Ising model on the centred rectangular lattice, with J₁, J₂, J₃, J₄, J₆ and J₇

The infinite centred rectangular lattice consists of the integer points (x, y) with x + y even, with metric R² = x² + 2y². Each site has a spin σ = ±1, and H = Σ J σᵢσⱼ, counting each pair once, with couplings labelled by symmetry class.

class | R² | example | pairs per site
1 | 3 | (0,0) to (1,1) | 2
2 | 4 | (0,0) to (2,0) | 1
3 | 8 | (0,0) to (0,2) | 1
4 | 11 | (0,0) to (3,1) | 2
6 | 16 | (0,0) to (4,0) | 1
7 | 19 | (0,0) to (1,3) | 2

Bound the ground-state energy per site, E₀, for (J₁, J₂, J₃, J₄, J₆, J₇) = (8, 7, −2, −1, 1, 1), (−5, 3, 2, 1, 1, −1), (5, 2, 4, −5, 1, 2) and (−4, 3, 1, −1, −1, 1).

With spatial averages C = ⟨σᵢσⱼ⟩, the energy per site is E = 2J₁C₁ + J₂C₂ + J₃C₃ + 2J₄C₄ + J₆C₆ + 2J₇C₇. An inequality that holds in every state of a small cluster can be averaged over all the cluster's symmetry images. That makes it a linear constraint on these moments in any configuration, periodic or not. Below, a, b, c, … are the values on a cluster's sites, in order, and brackets give the classes of their pairs. Each step adds a constraint that the last optimum violates, and minimizes E again. The steps were picked from a wider search, with the final certificate known.

For (8, 7, −2, −1, 1, 1), E = 16C₁ + 7C₂ − 2C₃ − 2C₄ + C₆ + 2C₇. Term by term, E ≥ −30 at the moments (C₁, C₂, C₃, C₄, C₆, C₇) = (−1, −1, 1, 1, −1, −1).
On the triangle a (0,0), b (2,0), c (1,1) [ac, bc in class 1; ab in 2], ⟨(a+b+c)²⟩ = 3 + 4C₁ + 2C₂ ≥ 1, as the sum is odd, so L₁ = 1 + 2C₁ + C₂ ≥ 0. It was −2 at the last optimum; now linear programming gives E ≥ −16 at (−1, 1, 1, 1, −1, −1).
On the triangle a (−2,0), b (0,0), c (1,1) [bc in 1; ab in 2; ac in 4], (b+c−a)² ≥ 1 gives L₂ = 1 + C₁ − C₂ − C₄ ≥ 0. It was −2; now E ≥ −44/3 at (−1/3, −1/3, 1, 1, −1, −1).
On (0,−2), (0,0), (1,1) [bc in 1; ab in 3; ac in 7], (a−b+c)² ≥ 1 gives L₃ = 1 − C₁ − C₃ + C₇ ≥ 0. It was −2/3; now E ≥ −40/3 at (−1/3, −1/3, 1, 1, −1, −1/3).
On (0,0), (4,0), (1,1) [ac in 1; bc in 4; ab in 6], (a+b−c)² ≥ 1 gives L₄ = 1 − C₁ − C₄ + C₆ ≥ 0. It was −2/3; now E ≥ −13 at (−1/2, 0, 1, 1/2, −1, −1/2).
The certificate is E + 13 = (17/2)L₁ + (3/2)L₂ + 2L₃ + (1/2)L₄ + (1/2)(1 + C₆), in which no term is negative. From above, a search of periodic cells suggests σ = −1 only where x ≡ 0, 1, 3, 6 mod 8 (8-site cell). Per cell 12 of 16, 4 of 8, 0 of 8, 4 of 16, 8 of 8 and 12 of 16 pairs are antiparallel, which matches the optimum, so E₀ = −13.
Relative to the ordering energy (a uniformly random configuration’s energy minus this one’s), 13, the gap went 131%, 23%, 13%, 2.6%, 0, and dropping one constraint reopens it to 131% (L₁), 23% (L₂), 7.7% (L₃) or 2.6% (L₄). For general couplings the multipliers are (J₁ + J₂ − J₄ + J₇)/2 on L₁, (J₁ − J₂ − J₄ + J₇)/2 on L₂, 2J₇ on L₃, (J₂ − J₁ − 3J₄ − J₇)/2 on L₄, −J₃ − 2J₇ on (1 − C₃) and (J₁ − J₂ + 3J₄ + 2J₆ + J₇)/2 on (1 + C₆). Varying J₄ alone, the proof holds for −4/3 ≤ J₄ ≤ −2/3. Below −4/3 the structure is beaten by σ = +1 only where x ≡ 0 mod 3 (3-site cell), with moments (−1/3, −1/3, 1, 1, −1/3, −1/3).

For (−5, 3, 2, 1, 1, −1), E = −10C₁ + 3C₂ + 2C₃ + 2C₄ + C₆ − 2C₇. With L₁ to L₄, E ≥ −20 at (1, −1, −1, −1, −1, 1).
On the sites of L₁, (a+b−c)² ≥ 1 gives L₅ = 1 − 2C₁ + C₂ ≥ 0. It was −2; now E ≥ −14 at (1, 1, −1, −1, −1, 1).
On (0,0), (1,1), (0,2) [ab, bc in 1; ac in 3], (a−b+c)² ≥ 1 gives L₆ = 1 − 2C₁ + C₃ ≥ 0. It was −2; now E ≥ −10 at (1, 1, 1, −1, −1, 1).
On the sites of L₂, (a−b+c)² ≥ 1 gives L₇ = 1 − C₁ − C₂ + C₄ ≥ 0. It was −2, but (1/3, −1/3, −1/3, −1, −1, 1) still reaches −10.
On (0,0), (2,0), (1,3) [ab in 2; ac, bc in 7], (a+b−c)² ≥ 1 gives L₈ = 1 + C₂ − 2C₇ ≥ 0. It was −4/3; now E ≥ −26/3 at (1/3, −1/3, −1/3, −1, −1, 1/3).
On (0,0), (3,1), (0,2) [ac in 3; ab, bc in 4], (a+b+c)² ≥ 1 gives L₉ = 1 + C₃ + 2C₄ ≥ 0. It was −4/3; now E ≥ −8 at (1/2, 0, 0, −1/2, −1, 1/2).
On a (1,−1), b (0,0), c (2,0), d (1,1), e (3,1), f (0,2) [ab, ac, bd, cd, ce, df in 1; bc, de in 2; ad, bf in 3; be, ef in 4; ae, cf in a further class 5, with R² = 12; af in 7], ⟨(b+c+e+f−a−2d)²⟩ = 9 − 14C₁ − 2C₂ + 6C₃ + 4C₄ − 2C₇ ≥ 1, so L₁₀ = 4 − 7C₁ − C₂ + 3C₃ + 2C₄ − C₇ ≥ 0. It was −1; now E ≥ −82/11 at (5/11, −1/11, 3/11, −7/11, −1, 5/11).
On (−2,0), (0,0), (2,0) [ab, bc in 2; ac in 6], (a+b+c)² ≥ 1 gives L₁₁ = 1 + 2C₂ + C₆ ≥ 0. It was −2/11; now E ≥ −22/3 at (1/2, 0, 1/3, −1/2, −1, 1/2).
On a (1,−1), b (0,0), c (2,0), d (−1,1), e (1,1), f (3,1), g (0,2), k (2,2) [ab, ac, bd, be, ce, cf, dg, eg, ek, fk in 1; bc, de, ef, gk in 2; ae, bg, ck in 3; bf, cd, dk, fg in 4; ad, af, bk, cg in 5; df in 6; ag, ak in 7], ⟨(b+c+d+f+g+k−a−2e)²⟩ = 11 − 12C₁ − 4C₂ + 8C₃ + 8C₄ + 2C₆ − 4C₇ ≥ 1, so L₁₂ = 5 − 6C₁ − 2C₂ + 4C₃ + 4C₄ + C₆ − 2C₇ ≥ 0. It was −2/3; now E ≥ −7 at (1/2, 0, 1/2, −1/2, −1, 1/2).
The certificate is E + 7 = (7/2)L₅ + (1/2)L₈ + (1/2)L₁₂ + (1/2)(1 + C₆). Take σ = −1 only at (−2,0), (0,0), (−1,1), (1,1), (0,2), (2,2), (−1,3), (1,3), with periods (0,4), (8,0) (16-site cell). Per cell 8 of 32, 8 of 16, 4 of 16, 24 of 32, 16 of 16 and 8 of 32 pairs are antiparallel, which matches the optimum, so E₀ = −7.
Relative to the ordering energy, 7, the gap went 186%, 100%, 43%, 43%, 24%, 14%, 6.5%, 4.8%, 0, and dropping one constraint reopens it to 33% (L₅), 7.1% (L₈) or 4.8% (L₁₂). The simpler choice of σ = −1 only where 3x − y ≡ 0, 2, 4, 6, 8, 10 mod 24 (12-site cell) has moments (1/2, 0, 2/3, −1/2, −1, 1/2), so the certificate's nonzero term is L₁₂ = 2/3, and it lies (1/2)·(2/3) = 1/3 above the lower bound.

For (5, 2, 4, −5, 1, 2), E = 10C₁ + 2C₂ + 4C₃ − 10C₄ + C₆ + 4C₇. With L₁ to L₁₂, E ≥ −67/3 at (−1/3, −1/3, −1, 1, −1/3, −1).
On the sites of L₉, (a−b+c)² ≥ 1 gives L₁₃ = 1 + C₃ − 2C₄ ≥ 0. It was −2; now E ≥ −15 at (−2/3, 1/3, −1, 0, −1, −1).
On the sites of L₈, (a+b+c)² ≥ 1 gives L₁₄ = 1 + C₂ + 2C₇ ≥ 0. It was −2/3; now E ≥ −41/3 at (−2/3, 1/3, −1, 0, −1, −2/3).
On the sites of L₃, (a+b+c)² ≥ 1 gives L₁₅ = 1 + C₁ + C₃ + C₇ ≥ 0. It was −4/3; now E ≥ −13 at (−1/2, 0, 0, 1/2, −1, −1/2).
On a (0,0), b (2,0), c (1,1), d (3,1), e (0,2), f (1,3) [ac, bc, bd, ce, ef in 1; ab, cd in 2; ae, cf in 3; ad, de in 4; be, df in 5; af, bf in 7], ⟨(2a+b+c−d+e+f)²⟩ = 9 + 8C₁ + 2C₂ + 6C₃ − 6C₄ + 6C₇ ≥ 1, so L₁₆ = 4 + 4C₁ + C₂ + 3C₃ − 3C₄ + 3C₇ ≥ 0. It was −1; now E ≥ −87/7 at (−3/7, −1/7, 3/7, 5/7, −5/7, −3/7).
On a (−1,−1), b (3,−1), c (0,0), d (2,0), e (−1,1), f (1,1), g (3,1), k (0,2), l (2,2), add these lines, whose means follow the arrows:
  2(cf + df + fk + fl) − (ce + dg) → 6C₁
  −2(ef + fg) → −4C₂
  2(ae + bg + ck + dl) → 8C₃
  −2(ad + bc + el + gk) − 3(cg + de) → −14C₄
  2(ab + eg) → 4C₆
  2(ak + bl) → 4C₇
Over 2⁹ states the least sum is −12, so L₁₇ = 6 + 3C₁ − 2C₂ + 4C₃ − 7C₄ + 2C₆ + 2C₇ ≥ 0. It was −4/7; now E ≥ −61/5 at (−2/5, −1/5, 3/5, 4/5, −3/5, −2/5).
The certificate is E + 61/5 = (17/5)L₁ + (11/5)L₂ + (1/5)L₄ + (12/5)L₁₃ + (8/5)L₁₄ + (2/5)L₁₇. Take σ = −1 only where x − 3y ≡ 0, 2, 6, 8, 14 mod 20 (10-site cell). Per cell 14 of 20, 6 of 10, 2 of 10, 2 of 20, 8 of 10 and 14 of 20 pairs are antiparallel, which matches the optimum, so E₀ = −61/5.
Relative to the ordering energy, 61/5, the gap went 83%, 23%, 12%, 6.6%, 1.9%, 0, and dropping one constraint reopens it to 24% (L₁), 14% (L₂), 8.4% (L₁₃), 6.6% (L₁₄) or 1.9% (L₁₇). Dropping just L₄ costs nothing. As C₃ = 3/5 − (1/5)L₁ − (11/10)L₂ − (3/5)L₄ − (1/5)L₁₃ − (3/10)L₁₄ + (3/10)L₁₇, any configuration within ε of E₀ has 3/5 − 3ε ≤ C₃ ≤ 3/5 + (3/4)ε.

For (−4, 3, 1, −1, −1, 1), E = −8C₁ + 3C₂ + C₃ − 2C₄ − C₆ + 2C₇. With L₁ to L₁₇, E ≥ −7 at (1/2, 0, 0, 1/2, 1, −1/2).
On the sites of L₁₆, ⟨(a+b−2c−d+e+f)²⟩ = 9 − 12C₁ + 6C₂ − 2C₃ − 4C₄ + 4C₇ ≥ 1, so L₁₈ = 4 − 6C₁ + 3C₂ − C₃ − 2C₄ + 2C₇ ≥ 0. It was −1; now E ≥ −19/3 at (1/3, −1/3, −1/3, 1/3, 1, −1/3).
On the sites of L₁₆, ⟨(2a+b−c−d+e+f)²⟩ = 9 − 8C₁ + 6C₂ + 2C₃ − 6C₄ + 6C₇ ≥ 1, so L₁₉ = 4 − 4C₁ + 3C₂ + C₃ − 3C₄ + 3C₇ ≥ 0. It was −2/3; now E ≥ −43/7 at (3/7, −1/7, −1/7, 3/7, 1, −1/7).
On a (1,−1), b (0,0), c (2,0), d (−1,1), e (1,1), f (0,2), g (2,2), add:
  −(ab + ac + bd + be + ce + df + ef + eg) → −8C₁
  2de + bc + fg → 4C₂
  −(cd + dg) → −2C₄
  af + ag → 2C₇
Over 2⁷ states the least sum is −4, so L₂₀ = 2 − 4C₁ + 2C₂ − C₄ + C₇ ≥ 0. It was −4/7; now E ≥ −39/7 at (3/7, 3/7, −1/7, 3/7, 1, −5/7).
On (1,−1), (0,0), (3,1) [ab in 1; bc in 4; ac in 5], (a−b+c)² ≥ 1 gives 1 − C₁ − C₄ + C₅ ≥ 0. On (0,0), (4,0), (1,3) [ab in 6; ac in 7; bc in a further class 9, with R² = 27], (a−b+c)² ≥ 1 gives 1 − C₆ + C₇ − C₉ ≥ 0. On a (0,0), b (2,0), c (0,2), d (1,3), e (3,3) [cd in 1; ab, de in 2; ac in 3; ce in 4; bc in 5; ad, bd, be in 7; ae in 9], ⟨(a+b−c+d+e)²⟩ = 5 − 2C₁ + 4C₂ − 2C₃ − 2C₄ + 6C₇ − 2C₅ + 2C₉ ≥ 1, so 2 − C₁ + 2C₂ − C₃ − C₄ + 3C₇ − C₅ + C₉ ≥ 0. Adding these three cancels C₅ and C₉ and leaves L₂₁ = 4 − 2C₁ + 2C₂ − C₃ − 2C₄ − C₆ + 4C₇ ≥ 0. It was −4/7; now E ≥ −11/2 at (1/2, 1/2, 0, 1/2, 1, −1/2).
The certificate is E + 11/2 = (1/8)L₃ + (17/16)L₆ + (3/16)L₁₃ + (11/8)L₂₀ + (1/8)L₂₁ + (7/8)(1 − C₆). Take σ = −1 only where 4x + y ≡ 0, 1, 3, 5, 6, 8, 11, 14 mod 16 (16-site cell). Per cell 8 of 32, 4 of 16, 8 of 16, 8 of 32, 0 of 16 and 24 of 32 pairs are antiparallel, which matches the optimum, so E₀ = −11/2.
Relative to the ordering energy, 11/2, the gap went 27%, 15%, 12%, 1.3%, 0, and dropping one constraint reopens it to 1.3% (L₃), 7.8% (L₆), 2.4% (L₁₃), 12% (L₂₀) or 1.3% (L₂₁). For general couplings the multipliers are (−6J₁ − 7J₂ − 6J₃ − 6J₄ − 2J₇)/8 on L₃, (10J₃ + 10J₄ + 14J₇ − 6J₁ − 7J₂)/16 on L₆, (−2J₁ − 5J₂ − 2J₃ − 18J₄ − 6J₇)/16 on L₁₃, (3J₂ − 2J₁ − 2J₃ − 2J₄ − 6J₇)/8 on L₂₀, (2J₁ + J₂ + 2J₃ + 2J₄ + 6J₇)/8 on L₂₁ and (−2J₁ − J₂ − 2J₃ − 2J₄ − 8J₆ − 6J₇)/8 on (1 − C₆). Varying J₃ alone, the proof holds for 1/2 ≤ J₃ ≤ 7/6. Below 1/2 the structure is beaten by σ = +1 everywhere, with moments (1, 1, 1, 1, 1, 1).

The searches whose results were kept took 1 s.